A Delsarte–Yudin test of the axes through a cyclic code of length 60 and dimension 10 over GF(2) as a ground state of 1/(r² + 1)² on ℝP⁵⁹

N = 512 undirected axes in ℝ⁶⁰ act as classical particles. Two at an angle θ have the distance r = sin θ. The energy E sums 1/(r² + 1)² over all 130816 pairs, and E₀ is its minimum. The candidate is the axes through the sequences of length 60 over GF(2) that obey the linear recurrence with characteristic polynomial z¹⁰ + z⁹ + z⁸ + z⁷ + z⁶ + z⁵ + z³ + 1, with each symbol replaced by ±1 and the whole vector normalized.

Bounds are rounded outwards (lower ones down, upper ones up). Unlike other decimals, differences from a bound (also as percentages) use its printed value.

Words that differ in w places have the inner product 1 − (1/30)w. The code is linear, and listing it gives each word's partners as 4 at w = 15, 18 at w = 20, 30 at w = 24, 72 at w = 25, 120 at w = 27, 15 at w = 28, 60 at w = 29, 384 at w = 30, 60 at w = 31, 15 at w = 32, 120 at w = 33, 72 at w = 35, 30 at w = 36, 18 at w = 40, 4 at w = 45, 1 at w = 60. Opposite points share an axis, so the counts at ± each inner product are added and halved.

With t = cos²θ, a pair has f(t) = 1/(2 − t)². The zonal polynomials of ℝP⁵⁹ are P₁ = (60t − 1)/59, P₂ = (3968t² − 372t + 3)/3599, P₃ = (95744t³ − 21120t² + 960t − 5)/75579, … Decimals are calculated from unrounded values, and then rounded.
t | partners n | f | P₁ | P₂ | P₃
0 | 192 | 1/4 | −1/59 | 3/3599 | −5/75579
1/900 | 60 | 0.250278 | −14/885 | 0.00072008 | −5.2386×10⁻⁵
1/225 | 15 | 50625/201601 | −11/885 | 0.00039596 | −1.5112×10⁻⁵
1/100 | 120 | 10000/39601 | −2/295 | −202/2249375 | 3.4186×10⁻⁵
1/36 | 72 | 1296/5041 | 2/177 | −346/291519 | 773/7871013
1/25 | 30 | 625/2401 | 7/295 | −3457/2249375 | 7.5889×10⁻⁵
1/9 | 18 | 81/289 | 17/177 | 863/291519 | −0.00036701
1/4 | 4 | 16/49 | 14/59 | 158/3599 | 137/25193
So E/N = ½ Σ n f = 64.87832. The candidate's structure factors S_k = 1 + Σ n P_k are S₁ = 0, S₂ = 1.2957, S₃ = 1.0125, so it's a 1-design. Any configuration's S_k are sums of squares, and for h = Σ c_k P_k,
2E/N = 512c₀ − h(1) + Σ n (f − h) + Σ_(k≥1) c_k S_k.
A bound needs h ≤ f and c₁, c₂, … ≥ 0.

With S₁ = 0 the 511 partners have the mean t = 113/7665, so Jensen's inequality suggests a tangent nearby. At t = 1/50, f = 2500/9801 and f′ = 250000/970299, so the tangent is h = 0.2542172 + 0.2533583 P₁. The slack f − h = (2500/970299)(t − 1/50)²(299 − 100t)/(2 − t)² is nonnegative on [0, 1). Hence E₀/N ≥ (512c₀ − h(1))/2 ≈ (512 × 0.2542172 − 492500/970299)/2, and
64.8258 ≤ E₀/N ≤ 64.8784.

These bounds differ by 0.0526, which is 52% of the 0.102 saved over random positions. Of the slack, 14.1% comes from t = 0, 3.9% from t = 1/900, 0.7% from t = 1/225, 2.2% from t = 1/100, 0.8% from t = 1/36, 2.3% from t = 1/25, 29.6% from t = 1/9 and 46.4% from t = 1/4.